An off-centre donor in a flat parabolic wire

The confinement has ω_x = 2. In effective atomic units and without spin, H = ½p² + 2(x − 2)² − 1/r. Enclose E, the lowest level with odd parity under y → −y, in the 2D continuum.

Bounds, including intermediate ones, are rounded outwards (lower ones down, upper ones up). Gaps and percentages come from the printed numbers.

Expanded, H = H₀ − 1/r with H₀ = ½p² + 2x² − 8x + 8. Its normal modes have Ω = 2 along x, and motion along y is free. So its spectrum in the sector starts at E₀ = 1.

Dropping the harmonic terms leaves the Coulomb level n = 3/2, so E ≥ −2/9. Giving 0.27p² to the attraction puts its level n = 3/2 at −(2/9)/0.54. Then H₀ − 0.27p² starts at 1·√0.46 ≥ 0.6782. Together, E ≥ 0.2666. From above, the trial function r e^(−λr) with n, abs(m) = 3/2, 1 has ⟨H⟩ = 0.5λ² − (2/3)λ + 8 + 2.5/λ², and λ = 1.7 gives E ≤ 9.1768.

To prove E ≥ ε, show that H − ε has no negative eigenvalue. For a share t of the kinetic energy, write H − ε = [t(p² + λ²)/2 − 1/r] + W. The bracket is diagonal in the Sturmians, which are Coulomb functions with the common exponent λ and ⟨1/r⟩ = 1. Its entries are tλn − 1, with n = radial nodes + |m| + ½, so only the first few are negative. If W ≥ 0, then W ≥ WP(PWP)⁻¹PW for any projector P (Aronszajn), and with P on a few Sturmians that leaves a finite matrix. For one function φ, with w = ⟨s, Wφ⟩ on each Sturmian s, the determinant changes sign, so that one negative eigenvalue is lifted, if ⟨φ, Wφ⟩ + Σw²/(tλn − 1) < 0. Sturmians left out of a table have w = 0.

Take t = 0.35, λ = 1.5 and ε = 0.41. Then H₀ − 0.175p² starts at 1·√0.65 ≥ 0.80622. That is at least ε + tλ²/2 = 0.80375, so W ≥ 0. For the single Sturmian φ with n, abs(m) = 3/2, 1,
  Wφ = [1.4625/r + 6.465 + 2x² − 8x]φ.
The table has each operator's element between s and φ at λ = 1. By scaling, w is their sum with the weights 6.465/1.5 = 4.31, 2/1.5³ ≈ 0.59259 and −8/1.5² ≈ −3.5556, plus 1.4625 for s = φ.
s (n, abs(m)) | overlap | x² | x | w | tλn − 1 | w²/(tλn − 1)
3/2, 1 | 3/2 | 15/8 | 0 | 9.039 | −0.2125 | −384.5
5/2, 1 | −√3/2 | −15√3/8 | 0 | −5.657 | 0.3125 | 102.4
5/2, 2 | 0 | 0 | 5√3/4 | −7.698 | 0.3125 | 189.6
7/2, 1 | 0 | 15√6/16 | 0 | 1.361 | 0.8375 | 2.212
7/2, 2 | 0 | 0 | −√15/4 | 3.443 | 0.8375 | 14.15
7/2, 3 | 0 | 21√10/16 | 0 | 2.460 | 0.8375 | 7.226
9/2, 1 | 0 | −3√10/16 | 0 | −0.3514 | 1.3625 | 0.09063
9/2, 3 | 0 | −3√70/16 | 0 | −0.9296 | 1.3625 | 0.6342
The last column and ⟨φ, Wφ⟩ = 9.039 add up to −59 < 0. That lifts the bracket's only negative entry, so E ≥ 0.41.

Now P takes all Sturmians with n ≤ N. The upper bound is Rayleigh–Ritz's in the same shells, with its own λ, and both are checked in interval arithmetic.
N | functions | λ | t | lower | upper | gap/binding | seconds, given λ
3/2 | 1 | 1.4 | 0.38 | 0.41 | 9.2 | 45 | 0.01
5/2 | 3 | 1.7 | 0.23 | 0.54 | 3.3 | 14 | 0.01
7/2 | 6 | 1.9 | 0.151 | 0.64 | 1.64 | 5.1 | 0.01
11/2 | 15 | 1.9 | 0.133 | 0.69 | 1.19 | 2.6 | 0.02
15/2 | 28 | 1.5 | 0.18 | 0.70 | 0.99 | 1.5 | 0.02
21/2 | 55 | 2 | 0.103 | 0.736 | 0.862 | 0.64 | 0.03
29/2 | 105 | 3 | 0.046 | 0.761 | 0.824 | 0.32 | 0.03
41/2 | 210 | 3 | 0.041 | 0.788 | 0.8086 | 0.11 | 0.08
57/2 | 406 | 4 | 0.023 | 0.8012 | 0.8049 | 0.019 | 0.3
73/2 | 666 | 4 | 0.023 | 0.80377 | 0.80436 | 0.0030 | 0.9
The binding energy obeys 0.19564 ≤ E₀ − E ≤ 0.19623, and relative gaps use its lower end. The earlier lower bounds fall short of the best upper one by 525% (free atom), 275% (shared kinetic energy) and 202% (one-function projection).

Keeping only the lowest angular momenta, at N = 41/2 and the same λ, with t searched afresh:
max abs(m) | its weight in ψ at N = 73/2 (uncertified) | lower | upper
1 | 0.2995 | 0.29 | 9.1
2 | 0.3361 | 0.49 | 2.9
3 | 0.0802 | 0.59 | 1.33
4 | 0.1045 | 0.66 | 1.10
5 | 0.0628 | 0.68 | 1.03

The best Ritz function's moments (uncertified), with the first trial's in brackets, are ⟨1/r⟩ ≈ 0.283 (1.13), ⟨x²⟩ ≈ 4.19 (0.433), ⟨y²⟩ ≈ 14.0 (1.30) and ⟨x⟩ ≈ 1.99 (0).

Other levels, bounded the same way:
sector | level | lower | upper | level − E ≥ | ≤
even in y | 1 | 0.60473 | 0.60476 | −0.19963 | −0.19901

Varying the offset, which leaves E₀ the same:
offset | binding at least | at most
0.2 | 0.37810 | 0.37815
1.2 | 0.25871 | 0.25937
2 | 0.19564 | 0.19623